19 particles with the Riesz repulsion 1/r² in a periodic 3D cell

19 identical classical particles lie in a periodic cell of volume 19, which is a 1 : 1 : 2 box. They and their images interact by v(r) = 1/r², in a uniform neutralizing background. Enclose e₀, the least value of the energy per particle e.

Bounds are rounded outwards (lower ones down, upper ones up). Gaps come from the printed bounds.

The edges are 2.118, 2.118, 4.236, and the wave exp(2πik·x) with indices (n₁ n₂ n₃) has k² = q/17.942, where q = 4n₁² + 4n₂² + n₃². Take Ewald's split v = s + w with s = ∫ exp(−τr²) dτ over τ > π, and let a hat denote the Fourier transform. Then e = b + ½ Σ s(r) + ½ Σ m ŵ(k). The first sum is over a particle's partners and images, averaged over particles, and the second over k ≠ 0, with m = |Σ exp(2πik·x)|²/361. The constant is b = [−ŝ(0) − w(0)]/2 = −4.7124. Both sums are nonnegative, so e₀ ≥ −4.713.

A Bravais lattice fits if its reciprocal basis has integer indices with determinant ±19. The best found are:
basis | q | first three r (partners) | ½ Σ s | ½ Σ m ŵ | e, at most
(1 0 4) (2 −1 0) (1 2 1) | 20, 20, 21 | 1.022 (2), 1.052 (2), 1.142 (2) | 0.102 | 0.090 | −4.520
(1 −1 −3) (2 1 −1) (2 −1 2) | 17, 21, 24 | 0.978 (2), 1.075 (2), 1.12 (2) | 0.111 | 0.100 | −4.501
(0 2 −1) (2 −1 −1) (1 0 4) | 17, 21, 20 | 0.978 (2), 1.003 (2), 1.12 (2) | 0.122 | 0.107 | −4.483
(0 2 −1) (2 1 0) (1 −1 −4) | 17, 20, 24 | 0.926 (2), 1.103 (2), 1.169 (2) | 0.1265 | 0.1074 | −4.478
None of 304 numerical descents beats the first.

Following Delsarte and Yudin, move a function g(x) = Σ g_k cos(2πk·x)/19 from the first sum to the second. Both stay nonnegative if g lies below s summed over images and g_k ≥ −ŵ(k), and the bound rises by [g₀ − g(0)]/2. Linear programs find g, and Taylor bounds on boxes prove the inequality. Gaps are relative to the 0.192 between b and the upper bound. Unused waves have g_k = 0, so their ½ Σ m ŵ is dropped, which is listed for the best trial on the same scale. The relaxed (dual) optimum can give an unused wave an impossible m ≤ −0.002, and the first with k² < 5.5 is named.
q up to | waves | lower bound | gap | dropped | violated | seconds
5 | 16 | −4.690 | 89% | 47% | m(1 0 2) = −0.45 | 0.2
13 | 54 | −4.631 | 58% | 47% | m(1 1 3) = −0.13 | 0.4
21 | 116 | −4.598 | 41% | 12% | m(2 0 4) = −0.085 | 0.6
41 | 296 | −4.542 | 11% | under 0.1% | m(2 1 5) = −0.032 | 0.6
65 | 544 | −4.538 | 9.4% | under 0.1% | m(1 0 8) = −0.032 | 1.6
85 | 854 | −4.538 | 9.4% | under 0.1% | m(1 1 9) = −0.0069 | 3.4
So −4.538 ≤ e₀ ≤ −4.520.

Some waves of the best certificate, with m averaged over those related by symmetry (uncertified; 0 means zero within the solvers' tolerance):
indices | number | q | k | ŵ | ŵ + g_k | m, relaxed | m, trial
(0 0 1) | 2 | 1 | 0.236 | 7.37 | 7.58 | 0 | 0
(0 0 2) | 2 | 4 | 0.472 | 1.57 | 1.64 | 0 | 0
(1 0 0) | 4 | 4 | 0.472 | 1.57 | 1.64 | 0 | 0
(0 0 3) | 2 | 9 | 0.708 | 0.336 | 0.310 | 0 | 0
(1 1 2) | 8 | 12 | 0.818 | 0.155 | 0.114 | 0 | 0
(1 0 3) | 8 | 13 | 0.851 | 0.121 | 0.0802 | 0 | 0
(0 0 4) | 2 | 16 | 0.944 | 0.0596 | 0.018 | 0 | 0
(2 0 0) | 4 | 16 | 0.944 | 0.0596 | 0.019 | 0 | 0
(1 1 3) | 8 | 17 | 0.973 | 0.0474 | 0.015 | 0 | 0
(2 0 1) | 8 | 17 | 0.973 | 0.0474 | 0.013 | 0 | 0
(1 0 4) | 8 | 20 | 1.056 | 0.0242 | 0 | 0.12 | 0.25
(2 0 2) | 8 | 20 | 1.056 | 0.0242 | 0 | 0.11 | 0
(2 1 0) | 8 | 20 | 1.056 | 0.0242 | 0.00010 | 0 | 0.25
(2 1 1) | 16 | 21 | 1.082 | 0.0194 | 0 | 0.15 | 0.13
(1 1 4) | 8 | 24 | 1.157 | 0.0102 | 0 | 0.13 | 0.25
(2 1 2) | 16 | 24 | 1.157 | 0.0102 | 0 | 0.20 | 0
(0 0 5) | 2 | 25 | 1.180 | 0.00822 | 0 | 0.37 | 0
(2 0 3) | 8 | 25 | 1.180 | 0.00822 | 0 | 0.35 | 0.25
(1 0 5) | 8 | 29 | 1.271 | 0.00356 | 0 | 0.080 | 0
(2 1 3) | 16 | 29 | 1.271 | 0.00356 | 0 | 0.013 | 0.13
Over all waves, and from unrounded values, the trial's ½ Σ (ŵ + g_k) m is 2% of the gap, and its pairs' s − g is the rest.

The infinite fcc crystal has e = −4.537. That lies within the enclosure, so no frustration is proved.